The kinetic energy of triplet HBBH from energy bounds alone

HBBH is linear, in the order H–B–B–H along z. It has B–H = 1.19 Å and B–B = 1.52 Å. Ĥ is the Coulomb Hamiltonian of 8 electrons (4 more are frozen) in 9 orbitals: 2σg² 2σu² 3σg² 1πu² of Hartree–Fock (ROHF) in cc-pVDZ, and the lowest 4 of the 5 virtual combinations closest to the STO-3G space. Its rounded integrals define a finite-basis problem, not the continuum one. Energies are in mEh, with totals counted from E(ROHF) = −50.423 Eh. The spin-averaged Fock levels are 2σg −709 (81% on B), 2σu −608 (51% on B), 3σg −529 (66% on B), 1πu −135 (100% on B), 1πg 322 (100% on B), 3σu 455 (67% on B) and 4σg 645 (53% on B). Percentages are uncertified weights of orbitals on sets of like atoms and, below, of vectors in excitations i → a of the ROHF determinant (only the largest are listed).

ψ is the lowest of 940 ³B₁g states (in D₂h), and A is the kinetic energy, ½Σp² over the 8 active electrons (in Eh). Operators are projected on these states. Enclose ⟨A⟩ in ψ from the concavity of the lowest energy of Ĥ + λA, using a sharp floor under the second level and these trial states, found anew at each λ in fixed orbitals: Ritz vectors in the Hartree–Fock determinant's Krylov spaces. Bounds are rounded outwards. Widths are taken from the printed bounds; other table entries, intermediate steps and diagnostics use unrounded values.

As exceptions, the worked example's bounds on ⟨A⟩, its δ, each λ* and ratios quoted in the text come from the printed numbers. The Ritz bound U is rounded up, and Temple's L down.

Shell by shell, ROHF gives 2×1.058 (2σg) + 2×0.812 (2σu) + 2×0.849 (3σg) + 2×0.626 (1πu) ≈ 6.69. A's spectrum lies between A₋ = 5.81 and A₊ = 13.25. With ψ as a trial state, the lowest ³B₁g level of Ĥ + λ(A − 6.69) obeys E₀(λ) ≤ E₀(0) + λ(⟨A⟩ − 6.69). So ⟨A⟩ is enclosed by a Ritz bound U ≥ E₀(0) and Temple's L = E − σ²/(β − E) ≤ E₀(±λ), where E and σ are a trial state's mean energy and spread. β is the second level (at λ = 0, 78% 1πu² → 1πg²) rounded down, and is proved by an untimed Cholesky factorization after lifting the lowest state. λ is in mEh per Eh.

Krylov 4 (4 functions) has U = −51.43. At λ = 50, L = −48.499 − 23.660²/(604 + 48.499) ≈ −49.36, so ⟨A⟩ ≥ 6.69 + (−49.36 + 51.43)/50 ≈ 6.731. At λ = −50, L = −56.266 − 30.129²/(453 + 56.266) ≈ −58.05, so ⟨A⟩ ≤ 6.69 + (−51.43 + 58.05)/50 ≈ 6.823.
λ | E | σ | β | L | ⟨A⟩
−200 | −86.25 | 47.2 | 199 | −94.06 | ≤ 6.904
−100 | −63.36 | 34.7 | 371 | −66.13 | ≤ 6.837
−50 | −56.27 | 30.1 | 453 | −58.05 | ≤ 6.823
−20 | −53.12 | 27.8 | 500 | −54.53 | ≤ 6.845
−10 | −52.24 | 27.2 | 516 | −53.54 | ≤ 6.901
0 | −51.44 | 26.5 | 531 | −52.65 | –
10 | −50.71 | 25.9 | 547 | −51.83 | ≥ 6.650
20 | −50.05 | 25.3 | 562 | −51.10 | ≥ 6.706
50 | −48.50 | 23.7 | 604 | −49.36 | ≥ 6.731
100 | −47.16 | 21.6 | 656 | −47.82 | ≥ 6.726
200 | −48.33 | 19.2 | 715 | −48.82 | ≥ 6.703

Summed over excited states, the uncertified curvature −E₀″(0) is χ = 2×0.155²/618 (52% 2σu → 3σu) + 2×0.190²/708 (34% 2σu → 3σu) + 2×0.186²/720 (34% 2σu 3σg → 1πu 1πg) + 2×0.171²/873 (61% 3σg → 4σg) + … ≈ 0.000778. If the uncertainty δ = U − L(0) = 1.22 and χ stayed constant, ±λ would give a width of 2δ/λ + χλ, which is least, 0.087, at λ* = √(2.44/0.000778) ≈ 56. Of the actual 0.092, rounding aside, about 43% comes from curvature, 38% from the errors of L and the rest from the error of U. Upper bounds E cannot replace L: doing so at λ = ±2 would claim [6.7658, 6.7673], and miss the true 6.7692.

For each trial space, trying round λ in a range set by λ*, the excitation gap and A's spread, and with the width in units of 0.0806, the distance from ROHF's 6.6886 to the uncertified true 6.7692:
trial | dimension | ms each | δ | λ* | best λ tried | lower | upper | width
ROHF | 1 | <0.1 | 120 | 560 | 500, −100 | 6.3 | 8.6 | 29
Krylov 2 | 2 | 2 | 14 | 190 | 200, −100 | 6.64 | 7.03 | 4.8
Krylov 4 | 4 | 5 | 1.2 | 56 | ±50 | 6.731 | 6.823 | 1.1
Krylov 6 | 6 | 7 | 0.078 | 14 | 20, −10 | 6.758 | 6.782 | 0.30
Krylov 8 | 8 | 9 | 0.0025 | 2.5 | ±2 | 6.7671 | 6.7713 | 0.052

From Krylov 4 to Krylov 8, δ shrinks 480-fold and the width 22-fold. The ROHF value, 6.68856, is first excluded by Krylov 4, and Krylov 8 proves that correlation in this space raises ⟨A⟩ by 0.0785 to 0.0828 Eh. Of the uncertified shift, 0.0806, changes of occupation (chiefly 2σg −0.019, 2σu −0.023, 1πu −0.027, 1πg +0.041 and 3σu +0.027) supply 0.0715. The other 0.0091 is off-diagonal, A_pq times the density matrix, with its largest terms from 2σu–3σu (2×0.276×0.0203 ≈ 0.011), 3σg–4σg (2×0.190×(−0.0142) ≈ −0.0054) and 2σg–4σg (2×0.138×0.0116 ≈ 0.0032).

Varying B–B, with new orbitals but λ kept near its best value above, Krylov 8 gives:
B–B | ROHF value | β − U | δ | λ | lower | upper
1.30 Å | 7.359 | 633 | 0.0022 | ±2 | 7.4223 | 7.4259
1.52 Å | 6.689 | 583 | 0.0025 | ±2 | 6.7671 | 6.7713
1.80 Å | 6.202 | 432 | 0.015 | ±5 | 6.305 | 6.318
2.10 Å | 5.944 | 314 | 0.080 | ±10 | 6.077 | 6.107
2.40 Å | 5.827 | 222 | 0.44 | ±10 | 5.97 | 6.09

So ⟨A⟩ falls at each step up to 2.10 Å.